Local-energy lower bounds in the S sector of charges −3, −2, +4 with masses 1, 2, ∞

Particles 1, 2 and 3 have charges −3, −2, +4 and masses 1, 2, ∞, and move in continuous space. With ħ = 1,
H = p₁²/2 + p₂²/4 − 12/r₁ − 8/r₂ + 6/r₁₂,
where r₁ and r₂ are measured from particle 3.
The S sector has L = 0 and even parity. Its continuum starts at E∞ = −72, the 1s energy of the pair (1, 3). Bound the bottom E₁ of its spectrum from below without knowing any higher level, with gaps relative to the binding energy B = E∞ − E₁.

Bounds and the final range are rounded outwards (lower ends down, upper ends up). Gaps come from the printed numbers.

Barta's inequality. Take φ = exp(−S), which needn't be normalizable. Writing ψ = φf gives ⟨H⟩ = ∫ |φ|² Σᵢ|∇ᵢf|²/(2mᵢ) + ⟨Hφ/φ⟩, so E₁ is at least the infimum of the local energy Hφ/φ = V + Σᵢ(ΔᵢS − |∇ᵢS|²)/(2mᵢ). The poles of the potential V cancel if S's slope in each distance is exactly that pair's reduced mass times its attraction, here 1 × 12, 2 × 8 and −(2/3) × 6. That gives S₀ = 12r₁ + 16r₂ − 4r₁₂ and, with θᵢ the angle at particle i,
Hφ/φ = −148 + 48 cos θ₁ + 32 cos θ₂.
This is least on a straight line, since a stationary triangle would need all three cosines' coefficients to share a strict sign. With particle 1, 2 or 3 in the middle it is −164, −132 or −68, so E₁ ≥ −164. Dropping the repulsion gives −136, which is better. From above, 126 Hylleraas terms give E₁ ≤ −92.302, which sets the scale B ≈ 20.30.

Cubic corrections. Take S = S₀ + P/(ℓ² + r₁² + r₂²) with ℓ = 0.2, where the cubic P leaves those slopes unchanged wherever two particles meet. Hφ/φ is concave in P, so the best P solves a convex problem. Its terms were dropped one at a time, always the one least missed on a sample of triangles. The table admits them in the reverse order, and gives the best bound so far:
term added | E₁ ≥ | gap/B
r₂(r₁² − r₁₂²) | −164 | 3.5
r₁₂² | −145.3 | 2.6
r₁³ | −129.8 | 1.8
r₂³ | −126.1 | 1.7
r₁₂³ | −123.7 | 1.5
r₁(r₂² − r₁₂²) | −121 | 1.4
[r₁r₂(r₁ + r₂ − r₁₂) + r₁₂(r₁² + r₂²)/2] | −113.7 | 1.1
r₁² | −112.5 | 0.99
r₂² | −111.5 | 0.95
r₁₂(r₁² − r₂²) | −111.2 | 0.93
With all the terms, ℓ = 0.03 gives −117.9, ℓ = 0.07 gives −115 and ℓ = 0.6 gives −115.8.

Certificates. Clearing denominators turns Hφ/φ − E into a polynomial of degree 11, and its Bernstein coefficients are checked to be nonnegative on boxes of size and shape that cover all triangles, however large. With P's coefficients rounded, which can cost a little,
P = 0.17r₁₂² − 2.5r₂(r₁² − r₁₂²) proves E₁ ≥ −147.1;
P = 0.45r₁₂² − 2.6r₁³ − 1.3r₂³ − 1.3r₂(r₁² − r₁₂²) proves E₁ ≥ −126.4;
P = 0.326r₁² + 0.367r₁₂² − 5.94r₁³ − 6.27r₂³ − 2.69r₁₂³ − 3.78r₁(r₂² − r₁₂²) − 4.15r₂(r₁² − r₁₂²) + 4.77[r₁r₂(r₁ + r₂ − r₁₂) + r₁₂(r₁² + r₂²)/2] proves E₁ ≥ −112.6. On a few triangles, the local energy of S₀ compares as follows with that for the last P, whose three parts use the unrounded slopes:
r₁, r₂, r₁₂ | Hφ/φ for S₀ | S's three slopes | V | terms linear in S | quadratic term | Hφ/φ
0.07, 0.14, 0.14 | −108 | 12.2, 12.5, −1.01 | −186 | 197 | −105 | −94
0.07, 0.14, 0.21 | −68 | 12.8, 13.5, −1.44 | −200 | 211 | −101 | −90
0.07, 0.35, 0.28 | −164 | 12.7, 9.29, 0.309 | −173 | 197 | −100 | −76
0.07, 0.35, 0.42 | −68 | 13.4, 10.6, −0.929 | −180.0 | 203.5 | −100.5 | −77.0
0.14, 0.07, 0.07 | −132 | 9.24, 15.2, −1.86 | −114 | 130 | −100 | −84
0.14, 0.21, 0.28 | −87 | 11.6, 11.8, −0.443 | −102 | 90 | −97 | −109
0.21, 0.28, 0.35 | −94 | 10.8, 11.3, −0.00571 | −68.6 | 54.0 | −89.5 | −104.1
0.35, 0.14, 0.28 | −114 | 6.27, 15.7, 0.0870 | −70 | 68 | −82 | −84

What holds the cubic bound down at ℓ = 0.2. The dual optimum (uncertified) is a distribution over the triangles where Hφ/φ is least. Each row merges nearby triangles and shows the heaviest:
weight | r₁, r₂, r₁₂
56% | 0.139, 0.139, 0.237
12% | 0.0576, 0.0576, ≈ 0 (flat)
11% | infinitely large, as 1.00 : 1.00 : ≈ 0 (flat)
11% | 0.130, 0.004, 0.126 (flat)
6% | infinitely large, as ≈ 0 : 1.00 : 1.00 (flat)
4% | ≈ 0, 0.136, 0.136 (flat)
< 1% | all others

Higher degrees. Take S = S₀ + P/(ℓ² + r₁² + r₂²)ⁿ, with P of degree 2n + 1 and ℓ from a coarse scan:
n | coefficients | ℓ | E₁ ≥ | gap/B | seconds
1 | 10 | 0.2 | −111.2 | 0.93 | 0.7
2 | 40 | 0.2 | −95.51 | 0.16 | 3
3 | 98 | 0.1 | −93.081 | 0.038 | 30
So −93.081 ≤ E₁ ≤ −92.302. The binding energy lies between 20.302 and 21.081.